Saturation field of competing exchange on a 2/9-depleted simple cubic lattice, J = (1, 0.6, −1)

Spins 1/2 sit on an infinite simple cubic lattice with 2/9 of its sites removed. Its 3D cell has seven sites (A, B1 to B6), and B2(1,0,0) is B2 shifted by (1,0,0) cells. Each cell's 15 bonds form three symmetry classes:
class 1, J₁ = 1: A–B1, A–B2(1,0,0), A–B3, A–B4(1,0,0), A–B5(1,0,0), A–B6 (making six-arm stars)
class 2, J₂ = 0.6: B1–B2, B1–B5, B2–B3, B3–B4, B4–B6, B5–B6 (making hexagons)
class 3, J₃ = −1: B1–B4(0,1,1), B2–B6(0,0,1), B3–B5(0,−1,0) (making dimers)
H = Σ J Sᵢ·Sⱼ − h Σ Sᶻᵢ counts each bond once, with ħ = 1. Bound h*, the least h at which the fully polarized state is a ground state.

Bounds are rounded outwards (lower ones down, upper ones up). Gaps come from the printed bounds.

Let p₁, p₂, p₃ average the singlet projector Π = 1/4 − S·S by class, and n average ν = 1/2 − Sᶻ. A cell's energy exceeds the polarized state's by −6p₁ − 3.6 p₂ + 3p₃ + 7hn. Since 0 ≤ Πᵢⱼ ≤ νᵢ + νⱼ, and the antiferromagnetic couplings sum to 6 at A and 2.2 at B1, h* ≤ 6.

Give a magnon, or one flipped spin, the amplitudes u = 12, −3, 3, −2, 3, 2, −3 on A, B1, B2, B3, B4, B5, B6, changing sign with each step along the first or third axis. A bond's Π is then (Δu)²/2, and by class Σ(Δu)² is 2 × 14² + 4 × 15² = 1292, 4 × 5² + 2 × 6² = 172 and 16. So h* ≥ (1292 + 0.6 × 172 − 16)/(2 × 188) = 862/235 > 3.668.

This optimized state lies below the polarized one for h under its entry, by interval arithmetic.
state | h* ≥
one magnon, with Bloch phases (153°, −120°, −120°) per cell | 3.699
A search for compact bound states of two, three or four magnons found none that beats one magnon.

Spread the coefficients of −6p₁ − 3.6 p₂ + 3p₃ + 7hn over a cluster to make an operator W, perhaps with added terms whose weights cancel over equivalent places. If W ≥ 0, then summing its symmetry copies shows that no state lies below the polarized one, so h* ≤ h. Here is one of 12 clusters tried with tuned weights, the best trade-off of bound and simplicity in its size range:
I, a hexagon with one of its twelve neighbours: B1, B2, B6(0,0,1), B5(0,0,1), B3(0,1,1), B4(0,1,1), A(−1,0,0)
The table has the best h at which a search by Newton's method certified each, to 0.001, with the number of free weights in brackets.
cluster | sites | equal weights | tuned weights | added pair terms | added three-site terms | gap relative to 3.699 | seconds
I | 7 | 6.103 | 3.700 (9) | 3.700 (31) | 3.700 (97) | 0.027% | 0.6

At h = 3.7, number the sites of I from 1 to 7 and share out these weights evenly:
Π, class 1, total −6: −6 over 2–7
Π, class 2, total −3.6: −1.2 over 1–2; −1.2 over 3–4; −1.2 over 5–6
Π, class 3, total 3: 1 over 1–6; 1 over 2–3; 1 over 4–5
ν, A sites, total 3.7: 3.7 over 7
ν, B sites, total 22.2: 1.055 over 1; 16.926 over 2; 1.054 over 3; 1.055 over 4; 1.055 over 5; 1.055 over 6
With 1 to 6 flipped spins, W's lowest levels are 0.00075, 0.014, 0.19, 0.79, 2.8, 5.2, and no other sector of flipped spins goes below the least of them. Interval Cholesky factorization proves W ≥ 0.00074 outside the polarized state, where it vanishes, so h* ≤ 3.7.

So 3.699 ≤ h* ≤ 3.700. The two sides are only 0.001 apart.